Onsager's lower bound for U²³⁺

The uranium ion U²³⁺ has 69 electrons and a fixed nucleus, with H = Σᵢ(−½∇ᵢ² − 92/rᵢ) + W (continuum, nonrelativistic, atomic units), where W sums 1/rᵢⱼ over 2346 pairs. Bound its lowest energy E by replacing W with a one-electron potential.

Bounds are rounded outwards (lower ones down, upper ones up). Gaps and percentages come from the printed numbers.

The Hartree–Fock determinant [Xe] 4f¹⁴ 5d ²D gives E ≤ −25470. Its repulsion, 8097, is a spherical Hartree energy of 8508 less X = 411 for exchange and self-interaction. Dropping W leaves hydrogenic shells with 2, 8, 18, 32 and 9 electrons, so E ≥ −92²(2/2 + 8/8 + 18/18 + 32/32 + 9/50) ≥ −35380.

Smear each electron into a unit cloud ∝ exp(−|x − xᵢ|²/s²). By Newton's theorem two clouds repel by at most 1/rᵢⱼ, and the 69 clouds minus any screening charge σ have positive Coulomb energy, a square that we drop. If σ is a sum of Gaussians with charges q and radii a,

W ≥ Σᵢu(rᵢ) − D,  u(r) = Σq erf(r/√(a² + s²))/r − 1/(√(2π)s),  D = ΣΣqq′/√(π(a² + a′²)).

The electrons are now independent, so E is at least the sum of the 69 lowest levels of −½∇² − 92/r + u, less D. One Gaussian, with q = 57.3, a = 0.18 and s = 0.05, makes u = 57.3 erf(r/√0.0349)/r − 1/(0.05√(2π)) and D = 57.3²/(0.18√(2π)) ≤ 7276.91. Sturm counts bound the levels from below, per electron: 1s² −3895.06, 2s² −735.44, 2p⁶ −731.14, 3s² −199.33, 3p⁶ −192.34, 3d¹⁰ −177.06, 4s² −79.18, 4p⁶ −74.80, 4d¹⁰ −65.44, 4f¹⁴ −49.83, 5s² −46.91, 5p⁶ −44.96, 5d −41.02, so E ≥ −19334.92 − 7276.91 ≥ −26612.

Mean radii run from 0.016 to 0.77, so let each electron take, at each r, the allowed s that makes u largest. Each row refits the parameters (the first four rows start from the later ones), and its gap is measured from −25470.

Gaussians in σ | total charge | allowed widths | E ≥ | gap | gap/X | seconds
1 | 57.3 | 0.05 | −26612 | 1142 | 2.78 | 0.5
4 | 69 | 0.04 | −26235 | 765 | 1.86 | 0.5
4 | 69.1 | 0.024, 0.076 | −25992 | 522 | 1.27 | 0.6
5 | 69.06 | 0.019, 0.043, 0.1 | −25930 | 460 | 1.12 | 0.9
1 | 56.5 | all | −26407 | 937 | 2.28 | 0.4
2 | 65.5 | all | −25915 | 445 | 1.08 | 0.5
3 | 67.2 | all | −25874 | 404 | 0.983 | 1
4 | 68.7 | all | −25868 | 398 | 0.968 | 2
5 | 68.9 | all | −25866 | 396 | 0.964 | 3

Of the first row's gap, more Gaussians alone remove 33%, free widths alone 18%, and both 65%.

With the single width 0.04, (q, a) = (5.3, 0.049), (15.2, 0.1), (33.9, 0.27), (14.6, 0.56) gives D ≤ 8068.65 and, per electron, the lower bounds 1s² −3823.15, 2s² −692.74, 2p⁶ −681.08, 3s² −192.07, 3p⁶ −183.13, 3d¹⁰ −162.95, 4s² −67.88, 4p⁶ −63.43, 4d¹⁰ −54.26, 4f¹⁴ −41.20, 5s² −35.11, 5p⁶ −33.25, 5d −29.69, so E ≥ −18165.83 − 8068.65 ≥ −26235.

The last row's (q, a) = (1.6, 0.015), (4.9, 0.042), (14.3, 0.1), (34.1, 0.27), (14, 0.57) gives D ≤ 8402.81 (the unrounded sum of self-energies near 68.1, 228, 816, 1718, 137 and cross terms near 198, 255, 228, 44.3, 729, 690, 135, 1911, 390, 854). At a few radii, with one term for each Gaussian and the smeared electron's self-energy last, adding the terms as rounded:

r | best s | u(r) | screened charge 92 − ru
0.01 | 0.011 | 88 + 125 + 160 + 142 + 28 − 36 = 507 | 86.9
0.03 | 0.017 | 50 + 106 + 155 + 142 + 28 − 23 = 458 | 78.3
0.1 | 0.036 | 16.0 + 48.5 + 116.8 + 135.2 + 27.4 − 11.1 = 332.8 | 58.7
0.3 | 0.085 | 5.3 + 16.3 + 47.6 + 98.4 + 25.1 − 4.7 = 188.0 | 35.6
1 | 0.36 | 1.60 + 4.90 + 14.30 + 34.04 + 13.50 − 1.11 = 67.23 | 24.8

Its lowest levels, beside those of the bare nucleus:

subshell | electrons | −92²/2n² | level ≥ | running sum
1s | 2 | −4232 | −3741.10 | −7482.20
2s | 2 | −1058 | −670.98 | −8824.16
2p | 6 | −1058 | −651.70 | −12734.36
3s | 2 | −470 | −186.34 | −13107.04
3p | 6 | −470 | −176.53 | −14166.22
3d | 10 | −470 | −157.71 | −15743.32
4s | 2 | −265 | −62.66 | −15868.64
4p | 6 | −265 | −58.03 | −16216.82
4d | 10 | −265 | −49.27 | −16709.52
4f | 14 | −265 | −37.14 | −17229.48
5s | 2 | −169 | −27.89 | −17285.26
5p | 6 | −169 | −25.92 | −17440.78
5d | 1 | −169 | −22.31 | −17463.09

So E ≥ −17463.09 − 8402.81 ≥ −25866, and the gap of 396 is 1.6% of the upper bound's size and 4.9% of the repulsion. Deleting each Gaussian in turn, without refitting, costs 63, 280, 1094, 2028 and 145.

Evaluating each step in the determinant splits the gap (uncertified):

source | first row | last row
smearing | 491 | 172
square: clouds about their spherical mean | 291 | 220
square: that mean minus σ | 298 | 1
the rest: orbital relaxation, mesh and rounding | 62 | 3

The hole energy, u minus the potential of σ, stands in for exchange. Per electron:

orbital | ⟨r⟩ | s there | exchange | hole energy | ratio
1s | 0.016 | 0.013 | −32.4 | −49.9 | 1.5
2s | 0.069 | 0.028 | −13.5 | −23.6 | 1.7
2p | 0.058 | 0.025 | −13.5 | −26.1 | 1.9
3s | 0.17 | 0.054 | −6.99 | −12.6 | 1.8
3p | 0.16 | 0.051 | −6.86 | −13.3 | 1.9
3d | 0.14 | 0.046 | −6.70 | −14.1 | 2.1
4s | 0.36 | 0.10 | −3.79 | −6.86 | 1.8
4p | 0.36 | 0.10 | −3.63 | −6.95 | 1.9
4d | 0.36 | 0.10 | −3.34 | −6.95 | 2.1
4f | 0.34 | 0.095 | −2.95 | −6.84 | 2.3
5s | 0.71 | 0.23 | −1.50 | −3.21 | 2.1
5p | 0.73 | 0.24 | −1.30 | −3.14 | 2.4
5d | 0.77 | 0.25 | −1.20 | −2.95 | 2.5

Summed over the determinant's electrons, hole energies overshoot exchange by 35, 96, 124, 117 and 16 in shells n = 1, 2, 3, 4 and 5. The gap is 19 times the 5d orbital's binding energy, 21.4, far too coarse for ionization energies.